Counting the bound states of the well r/(1 + r)⁵

In the continuum in three dimensions, H = −∇² + V(r) (ħ = 1, mass ½), with V(r) = −1500r/(1 + r)⁵. For E = 0, −20 and −50, limit the number N(ℓ) of levels below E with angular momentum ℓ, and the total Σ(2ℓ + 1)N(ℓ).

Limits and their constants are rounded outwards to the digits shown (lower ones down, upper ones up), before being turned into whole counts; bounds on q may have an extra margin. The tables' limits and the percentages come from the printed numbers.

In t = ln r, N(ℓ) counts the levels of −d²/dt² − q below −λ², where λ = ℓ + ½ and q = r²(E − V). At E = 0, q = 1500r³/(1 + r)⁵, which peaks at r ≈ 1.5. As q ≤ 51.85 ≤ 7.5², only ℓ ≤ 6 can count (Hardy). Each nodal interval needs its own share of ∫q₊^p dt, where q₊ = max(q, 0) (Bargmann for p = 1, otherwise Glaser–Martin–Grosse–Thirring):
∫q₊ dt = 125, times 1/2, gives N ≤ 62.50/λ
∫q₊² dt = 31250/7 ≈ 4464.3, times 3/16, gives N ≤ 837.1/λ³
∫q₊⁴ dt = 35156250000/4199 ≈ 8372500, times 945/8192, gives N ≤ 965900/λ⁷
Solvable wells in t, with y ∝ r^b, give both limits. Pöschl and Teller's c + Ay/(1 + y)² has ⌈(√(A + b²/4) − 2√(λ² − c))/b − ½⌉ levels. A negative count means none. Interval arithmetic proves:
(a) Aimed at ℓ = 4, y = (r/1.5)^(3/2) allows q ≥ −8.17 + 240y/(1 + y)², so N ≥ ⌈9.840 − 4√(λ² + 8.17)/3⌉.
(b) Aimed at ℓ = 0, y = (r/1.7)^(3/2) allows q ≥ −2.28 + 188y/(1 + y)², so N ≥ ⌈8.654 − 4√(λ² + 2.28)/3⌉.
(c) Aimed at ℓ = 0, y = (r/1.5)^(3/2) allows q ≤ 208y/(1 + y)², so N ≤ ⌈9.128 − 4λ/3⌉.
The table has the three integral limits that depend on λ, which are to be rounded down, and the lettered ones, which are to be rounded up. Then come the range that all the limits prove, and the true N from a validated node count.
ℓ | p=1 | p=2 | p=4 | (a) | (b) | (c) | proved | N
0 | 125 | 6700 | 124000000 | 5.97 | 6.53 | 8.47 | 7–9 | 8
1 | 41.7 | 249 | 56600 | 5.53 | 5.81 | 7.13 | 6–8 | 7
2 | 25.0 | 53.6 | 1590 | 4.77 | 4.75 | 5.80 | 5–6 | 6
3 | 17.9 | 19.6 | 151 | 3.81 | 3.57 | 4.47 | 4–5 | 5
4 | 13.9 | 9.19 | 25.9 | 2.73 | 2.32 | 3.13 | 3–4 | 3
5 | 11.4 | 5.04 | 6.35 | 1.57 | 1.04 | 1.80 | 2 | 2
6 | 9.62 | 3.05 | 1.98 | 0.37 | −0.25 | 0.47 | 1 | 1
The total, 156, is bracketed by 7 + 18 + 25 + 28 + 27 + 22 + 13 = 140 and 9 + 24 + 30 + 35 + 36 + 22 + 13 = 169. For ℓ ≤ 6, Bargmann alone allows 847, and all the integrals 641. Numerically, as λ rises from ½, N drops at λ ≈ 0.811, 1.784, 2.696, 3.568, 4.411, 5.231, 6.033 and 6.820. These have Σλ ≈ 31.354 and Σλ³ ≈ 836.99, which are 50% and 99.99% of their Lieb–Thirring limits, 62.50 and 837.1.

At E = −20, q = 1500r³/(1 + r)⁵ − 20r², which peaks at r ≈ 0.86 and vanishes at 0.0143 and 1.61. As q ≤ 28.07 ≤ 5.5², only ℓ ≤ 4 can count. The integrals are about 37.145, 748.44 and 422070, so N ≤ 18.58/λ, 140.4/λ³ and 48690/λ⁷.
Morse's c + A(2y − y²) has ⌈(√A − √(λ² − c))/|b| − ½⌉ levels.
(a) Aimed at ℓ = 3, y = r/0.86 allows q ≥ −19.08 + 47(2y − y²), so N ≥ ⌈6.355 − √(λ² + 19.08)⌉.
(b) Aimed at ℓ = 0, y = (r/0.92)^(5/4) allows q ≥ −4.26 + 30(2y − y²), so N ≥ ⌈3.881 − 4√(λ² + 4.26)/5⌉.
(c) Aimed at ℓ = 3, y = (r/0.79)³ allows q ≤ 4.24 + 104y/(1 + y)², so N ≤ ⌈2.936 − 2√(λ² − 4.24)/3⌉ for λ² > 4.24.
(d) Aimed at ℓ = 0, y = (r/0.76)^(5/2) allows q ≤ 124y/(1 + y)², so N ≤ ⌈3.983 − 4λ/5⌉.
ℓ | p=1 | p=2 | p=4 | (a) | (b) | (c) | (d) | proved | N
0 | 37.2 | 1130 | 6240000 | 1.95 | 2.18 | none | 3.59 | 3–4 | 3
1 | 12.4 | 41.6 | 2850 | 1.73 | 1.83 | none | 2.79 | 2–3 | 2
2 | 7.44 | 8.99 | 79.8 | 1.32 | 1.28 | 1.991 | 1.99 | 2 | 2
3 | 5.31 | 3.28 | 7.57 | 0.75 | 0.63 | 1.05 | 1.19 | 1–2 | 1
4 | 4.13 | 1.55 | 1.31 | 0.08 | −0.08 | 0.27 | 0.39 | 1 | 1
The total, 35, is bracketed by 3 + 6 + 10 + 7 + 9 = 35 and 4 + 9 + 10 + 14 + 9 = 46.

At E = −50, q = 1500r³/(1 + r)⁵ − 50r², which peaks at r ≈ 0.59 and vanishes at 0.0407 and 0.957. As q ≤ 12.92 ≤ 4.5², only ℓ ≤ 3 can count. The integrals are about 14.142, 130.05 and 15408, so N ≤ 7.071/λ, 24.39/λ³ and 1778/λ⁷.
(a) Aimed at ℓ = 2, y = (r/0.59)^(5/4) allows q ≥ −7.2 + 20(2y − y²), so N ≥ ⌈3.077 − 4√(λ² + 7.2)/5⌉.
(b) Aimed at ℓ = 0, y = (r/0.59)^(3/2) allows q ≥ −2.59 + 15(2y − y²), so N ≥ ⌈2.081 − 2√(λ² + 2.59)/3⌉.
(c) Aimed at ℓ = 2, y = (r/0.55)⁴ allows q ≤ 3.13 + 44y/(1 + y)², so N ≤ ⌈1.233 − √(λ² − 3.13)/2⌉ for λ² > 3.13.
(d) Aimed at ℓ = 0, y = (r/0.5)³ allows q ≤ 0.01 + 60y/(1 + y)², so N ≤ ⌈2.130 − 2√(λ² − 0.01)/3⌉.
ℓ | p=1 | p=2 | p=4 | (a) | (b) | (c) | (d) | proved | N
0 | 14.2 | 196 | 228000 | 0.89 | 0.95 | none | 1.81 | 1–2 | 2
1 | 4.72 | 7.23 | 105 | 0.61 | 0.61 | none | 1.14 | 1–2 | 1
2 | 2.83 | 1.57 | 2.92 | 0.14 | 0.09 | 0.35 | 0.47 | 1 | 1
3 | 2.03 | 0.57 | 0.28 | −0.46 | −0.49 | −0.27 | −0.20 | 0 | 0
The total, 10, is bracketed by 1 + 3 + 5 = 9 and 2 + 6 + 5 = 13.